O(4) quantum rotors on the face-centred cubic lattice

Each site of the infinite face-centred cubic lattice has a unit vector n with 4 components, whose squared angular momentum L² has levels l(l + 2). A site has 12 neighbours.
H = ½ Σ L_i² − 2 Σ_⟨ij⟩ n_i·n_j.
Bound the ground-state energy per site, e.

Bounds are rounded outwards (lower ones down, upper ones up). Gaps come from the printed bounds.

Write the coupling as −12n·γn, where the matrix γ has 1/12 on bonds. Then −1 ≤ γ ≤ 1, and dropping L² gives e ≥ −12. Next give each bond the share |γ_ij| of its ends' kinetic energy. Its ground state is rotation invariant, and there it is |γ_ij| times the pendulum L² − 24 cos θ, with cos θ = n_i·n_j, which is tridiagonal on the zonal harmonics C_l, since cos θ C_l = ((l + 2)C_(l+1) + l C_(l−1))/(2l + 2). Its off-diagonal entries are negative, so putting any positive numbers in place of the C_l bounds it by the least ratio of a row's value to its C_l. Successive ratios C_l/C_(l−1) = 0.622, 0.461, 0.349, 0.275, 0.279, 1, 1, … give at least −14.96. The shares add up to ½ per site, so e ≥ −7.480.

Completing a square gives L_i² ≥ div F_i − F_i² for any tangent field F_i. For a matrix B = b(γ), let F_i be the part of (Bn)_i tangent to the sphere, and s = n_i·(Bn)_i. Then L_i² ≥ 3(B_ii − s) + s² − (Bn)_i², and s² − 3s ≥ −9/4. What is left of H is a quadratic form in unit vectors, which its extreme eigenvalue bounds, so
e ≥ (3/2) tr b − 9/8 − ½ max(b² + 24γ),
with the trace taken per site and the maximum over −1 ≤ γ ≤ 1. Closed walks give tr γ² = 12/12² = 1/12, tr γ³ = 48/12³ = 1/36, tr γ⁴ = 540/12⁴, tr γ⁵ = 4320/12⁵ and tr γ⁶ = 42240/12⁶, while tr γ = 0.
b = 3.92 − 3.06γ has tr b = 3.92 and b² + 24γ = 15.3664 + 0.0096γ + 9.3636γ² ≤ 24.74, so e ≥ −7.615.
b = 4.89 − 2.7γ − 2.05γ² has tr b ≈ 4.71917 and b² + 24γ = 23.9121 − 2.406γ − 12.759γ² + 11.07γ³ + 4.2025γ⁴ ≤ 24.02, so e ≥ −6.057.
b = 4.9 − 2.48γ − 1.38γ² − 0.92γ³ has tr b ≈ 4.75944 and b² + 24γ = 24.01 − 0.304γ − 7.3736γ² − 2.1712γ³ + 6.4676γ⁴ + 2.5392γ⁵ + 0.8464γ⁶ ≤ 24.015, so e ≥ −5.994.
The spherical model's b = √(24 − 24γ) has tr b ≥ 4.8270 by Gauss quadrature, so e ≥ −5.885, which is the spin-wave energy less 9/8.

From above, independent rotors with |ψ|² = exp(κ cos θ) have ⟨cos θ⟩ = m(κ) = I₂(κ)/I₁(κ) and energy (3/8)κm − 12m². At κ = 8.7, m = 0.8332 and e ≤ −5.612.

The table collects the lower bounds, by the degree of b. Gaps to −5.612 are relative to the best trial state's |e|, 5.612.
method | e ≥ | gap | seconds
single bonds | −7.480 | 33% | –
degree 1 | −7.615 | 36% | 0.009
degree 2 | −6.057 | 7.9% | 0.01
degree 3 | −5.994 | 6.8% | 0.01
degree 5 | −5.908 | 5.3% | 0.02
degree 8 | −5.889 | 4.9% | 0.09
square root | −5.885 | 4.9% | 0.1
So −5.885 ≤ e ≤ −5.612. Second-order perturbation theory gives −(6 × 4)/12 ≈ −2.000, above a trial state. Spin waves give −12 + 3/2 × 4.827 ≈ −4.76, above a trial state.

With N components, the coupling scaled as N(N − 1), and the better lower bound's gap relative to the size of the upper bound:
N | factor | e ≥ (bonds) | e ≥ (square root) | e ≤ | state | gap
2 | 1/6 | −1.327 | −1.140 | −1.059 | product | 7.6%
3 | 1/2 | −3.810 | −3.087 | −2.921 | product | 5.7%
5 | 5/3 | −12.32 | −9.54 | −9.13 | product | 4.5%
9 | 6 | −43.45 | −32.71 | −31.58 | product | 3.6%
16 | 20 | −143.40 | −106.23 | −103.05 | product | 3.1%
32 | 248/3 | −589.08 | −431.87 | −420.16 | product | 2.8%